Sharing out the kinetic energy in BeHeH⁶⁺ as a triangle

Nuclei 1–3, of charges 2, 4, 1, are fixed in order around an equilateral triangle of side 1 about the origin of the xy plane, with 1 on the x axis. An electron in ℝ³, at distances r₁, r₂, r₃ from them, has H = −½Δ − 2/r₁ − 4/r₂ − 1/r₃ in atomic units. How well do fragments of fewer than 3 nuclei bound its ground energy E from below?

Bounds are rounded outwards (lower ones down, upper ones up). Gaps, and the percentages of them closed, come from the printed bounds.

The point group is Cs, and no two sites are equivalent. The distances are
site | to 1 | to 2 | to 3
1 | 0 | 1 | 1
2 | 1 | 0 | 1
3 | 1 | 1 | 0

If H is an average of Hamiltonians with charges on fewer sites, E is at least the average of their ground energies, since H's ground state is a trial state for each of these fragments. Single atoms do best with charge 7 each and the weights 2/7, 4/7 and 1/7, which gives E ≥ −24.5. For more sites, a search with linear programs picks weights, and charges in steps of 0.5. Pairs are certified in spheroidal coordinates.

With all pairs:
−½Δ − 3/r₁ − 4/r₂ (sites 1 apart) ≥ −11.16, weight 2/3
−½Δ − 4/r₂ − 3/r₃ (sites 1 apart) ≥ −11.16, weight 1/3
The charges add up: (2/3)(3) = 2 on {1}; (2/3)(4) + (1/3)(4) = 4 on {2}; (1/3)(3) = 1 on {3}. So E ≥ −(2/3)(11.16) − (1/3)(11.16) ≥ −11.16.

All 3 nuclei together, with 12 Sturmian shells each, give −11.103 ≤ E ≤ −11.034 in 0.9 s. Gaps are measured from −11.034.
fragments | site sets tried | lower | gap/(−E) | previous gap closed | time
atoms | 3 | −24.5 | 122% | – | –
all pairs | 3 | −11.16 | 1.1% | 99% | 0.2 s

Searching again without one pair takes −11.16 to −19.01 for {1,2} and −14.52 for {2,3}. The pair bound lets each fragment choose its own state, with these uncertified moments:
state | ⟨−½Δ⟩ | ⟨1/r⟩ at 1 | ⟨1/r⟩ at 2 | ⟨1/r⟩ at 3
{1,2}, charges 3, 4 | 7.52 | 1.19 | 3.78 | –
{2,3}, charges 4, 3 | 7.52 | – | 3.78 | 1.19
all 3 | 7.8 | 1.07 | 3.92 | 1.04

The nuclei repel by at least 13.99, so the −11.16 from all pairs, unlike the atoms' bound, puts this geometry above −8, the energy of Be³⁺ and 2 distant bare nuclei.